Seven protons and eight neutrons in the 0g9/2 shell with a Gaussian force: bounds on the lowest T = 1/2 level

Seven protons and eight neutrons occupy one j = 9/2 orbit, a finite basis of 20 states, as in the simplest model of ⁹⁵Ag on a ⁸⁰Zr core. In MeV,
H = −2 n₀ − 1.53 n₁ − 1.62 n₂ − 1.55 n₃ − 1.08 n₄ − 1.57 n₅ − 0.67 n₆ − 1.79 n₇ − 0.34 n₈ − 3.09 n₉,
where n_J counts the pairs of angular momentum J = 0, …, 9 (isospin 1 for even J, 0 for odd). The pair energies come, scaled and rounded, from an attraction ∝ exp(−r²/μ²) that acts only in even partial waves, with μ = 2 in units of the oscillator length. Bound E, the lowest of the 210 levels with isospin T = 1/2 and any total spin I.

Bounds are rounded outwards (lower ones down, upper ones up), and the certificate's collected terms down. Gaps and percentages come from the printed numbers.

⟨H⟩ depends only on the mean n_J ≥ 0, so minimizing it under any conditions that every state obeys bounds E from below. There are 15·14/2 = 105 pairs, so E ≥ 105·(−3.09) = −324.45. Written as a sum over pairs, T² fixes Y = n₀ + n₂ + n₄ + n₆ + n₈ at T(T + 1)/2 + 3·15·13/8 = 147/2. These sum rules give −244.34, at n₀ = 147/2 and n₉ = 63/2.

The square of the rank-k multipole operator (k = 1, …, 9) can't be negative. Recoupled into pairs, it is G_k = 15 + 2 Σ R_k(J) n_J ≥ 0, with R_k(J) = −10(−1)^J{9/2 9/2 J; 9/2 9/2 k} (a 6j symbol). The isovector one (k ≥ 1) is G′_k = 45 + 2 (Σ_(J even) − 3 Σ_(J odd)) R_k(J) n_J ≥ 0. The five holes form pairs too. In a channel of w = 2J + 1 (singlet) or 3(2J + 1) (triplet) states, reordering the operators counts h_J = n_J + w(1 − 2·15/20) ≥ 0 of them, so n₀ ≥ 3/2, n₁ ≥ 3/2, n₂ ≥ 15/2, n₃ ≥ 7/2, n₄ ≥ 27/2, n₅ ≥ 11/2, n₆ ≥ 39/2, n₇ ≥ 15/2, n₈ ≥ 51/2 and n₉ ≥ 19/2. The SO(5) quasi-spin Casimir gives n₀ = [(15 − v)(11 − v)/4 + t(t + 1) − 3/4]/10 at seniority v and reduced isospin t. State counting allows (v, t) = (1, 1/2), (3, 3/2), (3, 1/2) and (5, 1/2), with n₀ = 7/2, 27/10, 12/5 and 3/2, so n₀ ≤ 7/2.

Of these 29 inequalities the minimum violates 19. Each step imposes the violated one that raises the bound most. Only the closest runners-up are named, and bounds come from the unrounded minima.
1. G₉ = 15 − (92378 n₀ − 75582 n₁ + 50388 n₂ − 27132 n₃ + 11628 n₄ − 3876 n₅ + 969 n₆ − 171 n₇ + 19 n₈ − n₉)/46189 is −132 there. Imposing G₉ ≥ 0 gives E ≥ −173.38, at n₁ ≈ 2.14, n₄ = 147/2 and n₉ ≈ 29.36. In its place, G′₉ (which was −102) would give −193.77, G₁ (which was −80) would give −198.43 and n₈ ≥ 51/2 would give −202.01.
2. Imposing n₈ ≥ 51/2 gives E ≥ −159.72, at n₂ ≈ 3.46, n₄ ≈ 44.54, n₈ = 51/2 and n₉ = 63/2. In its place, G₈ (which was −51) would give −160.20, G′₂ (which was −60) would give −160.78 and n₇ ≥ 15/2 would give −163.66.
3. G′₂ = 45 + (66 n₀ − 174 n₁ + 43 n₂ − 69 n₃ + n₄ + 57 n₅ − 32 n₆ + 96 n₇ − 12 n₈ − 108 n₉)/33 is −61.5 there. Imposing G′₂ ≥ 0 gives E ≥ −146.82, at n₂ ≈ 3.51, n₄ ≈ 44.49, n₇ ≈ 9.94, n₈ = 51/2 and n₉ ≈ 21.56. In its place, n₇ ≥ 15/2 would give −149.99.
4. G₈ = 15 + (4862 n₀ − 2210 n₁ − 884 n₂ + 2380 n₃ − 2108 n₄ + 1156 n₅ − 425 n₆ + 103 n₇ − 15 n₈ + n₉)/2431 is −24.6 there. Imposing G₈ ≥ 0 gives E ≥ −137.37, at n₀ ≈ 13.03, n₁ ≈ 12.12, n₄ ≈ 34.97, n₇ ≈ 10.43, n₈ = 51/2 and n₉ ≈ 8.95. In its place, G′₄ (which was −45) would give −138.72.
5. G₇ = 15 − (43758 n₀ − 5746 n₁ − 21216 n₂ + 11424 n₃ + 11288 n₄ − 19176 n₅ + 12597 n₆ − 4603 n₇ + 927 n₈ − 81 n₉)/21879 is −24.8 there. Imposing G₇ ≥ 0 gives E ≥ −135.84, at n₀ ≈ 1.39, n₂ ≈ 7.88, n₄ ≈ 12.33, n₆ ≈ 26.39, n₇ ≈ 12.87, n₈ = 51/2 and n₉ ≈ 18.63. In its place, n₂ ≥ 15/2 would give −135.92.
6. G′₁ = 45 − (198 n₀ − 570 n₁ + 174 n₂ − 450 n₃ + 118 n₄ − 234 n₅ + 30 n₆ + 78 n₇ − 90 n₈ + 486 n₉)/99 is −73 there. Imposing G′₁ ≥ 0 gives E ≥ −135.20, at n₀ ≈ 6.56, n₁ ≈ 8.93, n₂ ≈ 11.20, n₄ ≈ 15.86, n₆ ≈ 14.37, n₇ ≈ 11.48, n₈ = 51/2 and n₉ ≈ 11.09. In its place, n₅ ≥ 11/2 would give −135.30.
7. Imposing n₆ ≥ 39/2 gives E ≥ −134.15, at n₀ ≈ 4.23, n₁ ≈ 8.49, n₂ ≈ 16.62, n₄ ≈ 7.65, n₆ = 39/2, n₇ ≈ 11.79, n₈ = 51/2 and n₉ ≈ 11.22. In its place, G′₉ (which was −29) would give −134.45.
8. Imposing n₄ ≥ 27/2 gives E ≥ −132.45, at n₀ ≈ 6.07, n₁ ≈ 6.27, n₂ ≈ 8.93, n₄ = 27/2, n₅ ≈ 5.00, n₆ = 39/2, n₇ ≈ 8.02, n₈ = 51/2 and n₉ ≈ 12.21. In its place, G′₉ (which was −26) would give −132.47.
9. G₁ = 15 − (198 n₀ + 190 n₁ + 174 n₂ + 150 n₃ + 118 n₄ + 78 n₅ + 30 n₆ − 26 n₇ − 90 n₈ − 162 n₉)/99 is −5.54 there. Imposing G₁ ≥ 0 gives E ≥ −131.24, at n₀ ≈ 5.96, n₁ ≈ 5.06, n₂ ≈ 7.50, n₄ = 27/2, n₅ ≈ 7.16, n₆ = 39/2, n₇ ≈ 6.32, n₈ ≈ 27.05 and n₉ ≈ 12.96. In its place, n₃ ≥ 7/2 would give −131.99.
10. G₅ = 15 − (858 n₀ + 338 n₁ − 247 n₂ − 387 n₃ − 17 n₄ + 339 n₅ + 104 n₆ − 376 n₇ + 204 n₈ − 36 n₉)/429 is −12.7 there. Imposing G₅ ≥ 0 gives E ≥ −130.82, at n₁ ≈ 0.662, n₂ ≈ 13.99, n₃ ≈ 3.28, n₄ = 27/2, n₅ ≈ 12.80, n₆ = 39/2, n₇ ≈ 0.230, n₈ ≈ 26.51 and n₉ ≈ 14.52. In its place, n₃ ≥ 7/2 would give −130.87.
11. Imposing n₇ ≥ 15/2 gives E ≥ −130.73, at n₀ ≈ 4.36, n₁ ≈ 3.16, n₂ ≈ 9.24, n₃ ≈ 3.92, n₄ = 27/2, n₅ ≈ 4.19, n₆ = 39/2, n₇ = 15/2, n₈ ≈ 26.90 and n₉ ≈ 12.73. In its place, G′₃ (which was −31) would give −130.81.
12. Imposing n₅ ≥ 11/2 gives E ≥ −130.10, at n₀ ≈ 2.72, n₁ ≈ 4.50, n₂ ≈ 11.03, n₃ ≈ 1.40, n₄ = 27/2, n₅ = 11/2, n₆ = 39/2, n₇ = 15/2, n₈ ≈ 26.75 and n₉ ≈ 12.60. In its place, G₃ (which was −5.0) would give −130.43.
13. G₃ = 15 − (6006 n₀ + 4550 n₁ + 2093 n₂ − 555 n₃ − 2429 n₄ − 2709 n₅ − 1120 n₆ + 1568 n₇ + 2940 n₈ − 1764 n₉)/3003 is −4.24 there. Imposing G₃ ≥ 0 gives E ≥ −129.66, at n₀ ≈ 4.04, n₁ ≈ 2.24, n₂ ≈ 8.44, n₃ ≈ 3.95, n₄ ≈ 14.95, n₅ = 11/2, n₆ = 39/2, n₇ = 15/2, n₈ ≈ 26.57 and n₉ ≈ 12.31. In its place, n₃ ≥ 7/2 would give −129.96.
14. Imposing n₀ ≤ 7/2 gives E ≥ −129.65, at n₀ = 7/2, n₁ ≈ 2.1435, n₂ ≈ 9.4771, n₃ ≈ 4.0576, n₄ ≈ 14.3873, n₅ = 11/2, n₆ = 39/2, n₇ = 15/2, n₈ ≈ 26.6357 and n₉ ≈ 12.2988.
Now all 29 hold, and n₈ ≥ 51/2, G′₂, G₈, G₇, n₄ ≥ 27/2 and G₅ are no longer tight. For a certificate, subtract the conditions with rounded multipliers, collect terms, and give all 105 pairs the lowest coefficient:
H ≥ H − 0.065215 G₉ − 0.24099 G′₁ − 0.04196 h₆ − 0.2278 G₁ − 0.7817 h₇ − 0.26812 h₅ − 0.14617 G₃ − 0.01661 (7/2 − n₀) − 1.7425 (Y − 147/2)
≥ 118.73892 − 2.36554 n₀ − 2.36558 n₁ − 2.36555 n₂ − 2.36559 n₃ − 2.36556 n₄ − 2.36559 n₅ − 2.36555 n₆ − 2.36558 n₇ − 2.36555 n₈ − 2.36559 n₉
≥ 118.73892 − 105·2.36559 ≥ −129.65.
Leaving out one group at a time, the linear program falls to −131.69 without the G′_k, to −131.44 without the hole pairs, to −131.12 without the odd-rank G_k and to −129.66 without seniority, and can spare the even-rank G_k.

Trial states in this sector bound E from above. The one of seniority 1, with n_J ≈ 3.50, 1.72, 7.95, 4.01, 14.32, 6.30, 20.68, 8.59, 27.05, 10.88, gives E ≤ −126.13. The best T = 1/2 vector in 356 determinants (90 ms), with n_J ≈ 2.27, 2.13, 10.15, 4.20, 14.48, 5.67, 19.59, 7.52, 27.00, 11.98, gives E ≤ −128.09. The best vector's excess of 1.56 MeV over −129.65 comes from the certificate's terms (multiplier times value in the unrounded state), led by 0.24099·3.95 for G′₁ (61%), 0.14617·1.74 for G₃ (16%), 0.2278·0.636 for G₁ (9%), 0.065215·1.76 for G₉ (7%) and 0.26812·0.169 for h₅ (3%).

For O of the form a†a†a† (T1) or a†a†a (T2), the three-body terms of O†O + OO† ≥ 0 cancel, which leaves 49 matrix conditions on the n_J, of size ≤ 10. Step 14 violates 13, above all T2 at rank 11/2 and isospin 1/2. That one implies −68 n₀ + 129 n₁ − 34 n₂ + 102 n₃ − 15 n₄ + 63 n₅ − 2 n₆ + 18 n₇ + 14 n₈ − 60 n₉ ≥ 0, where step 14 has −8.2, and this cut alone gives −129.64. With all 49, a minimum (uncertified) has n_J ≈ 2.87, 2.19, 9.96, 4.19, 14.38, 5.50, 19.50, 7.50, 26.79, 12.13.
conditions | E ≥ | gap | time
sum rules | −244.34 | 2697% | <1 ms
linear program | −129.65 | 36% | 8 ms
+ T1 | −129.65 | 36% | 30 ms
+ T2 | −128.96 | 20% | 90 ms
Gaps to the upper bound are shares of the 4.31 MeV of binding below −123.78, the mean energy of all T = 1/2 states. So −128.96 ≤ E ≤ −128.09 MeV, with the lower bound from the T2 row, whose own certificate isn't printed.

Adding ⟨H⟩ ≤ −128.09 and extremizing each n_J encloses its mean in the true lowest state.
J | linear program | + T1, T2
0 | 1.50 to 3.50 | 1.50 to 3.50
1 | 1.50 to 3.05 | 1.58 to 2.94
2 | 7.50 to 12.36 | 7.99 to 11.49
3 | 3.50 to 5.30 | 3.50 to 4.99
4 | 13.50 to 19.01 | 13.50 to 16.81
5 | 5.50 to 7.40 | 5.50 to 6.51
6 | 19.50 to 23.49 | 19.50 to 22.53
7 | 7.50 to 9.48 | 7.50 to 8.50
8 | 25.50 to 28.62 | 25.50 to 27.74
9 | 11.13 to 12.81 | 11.53 to 12.32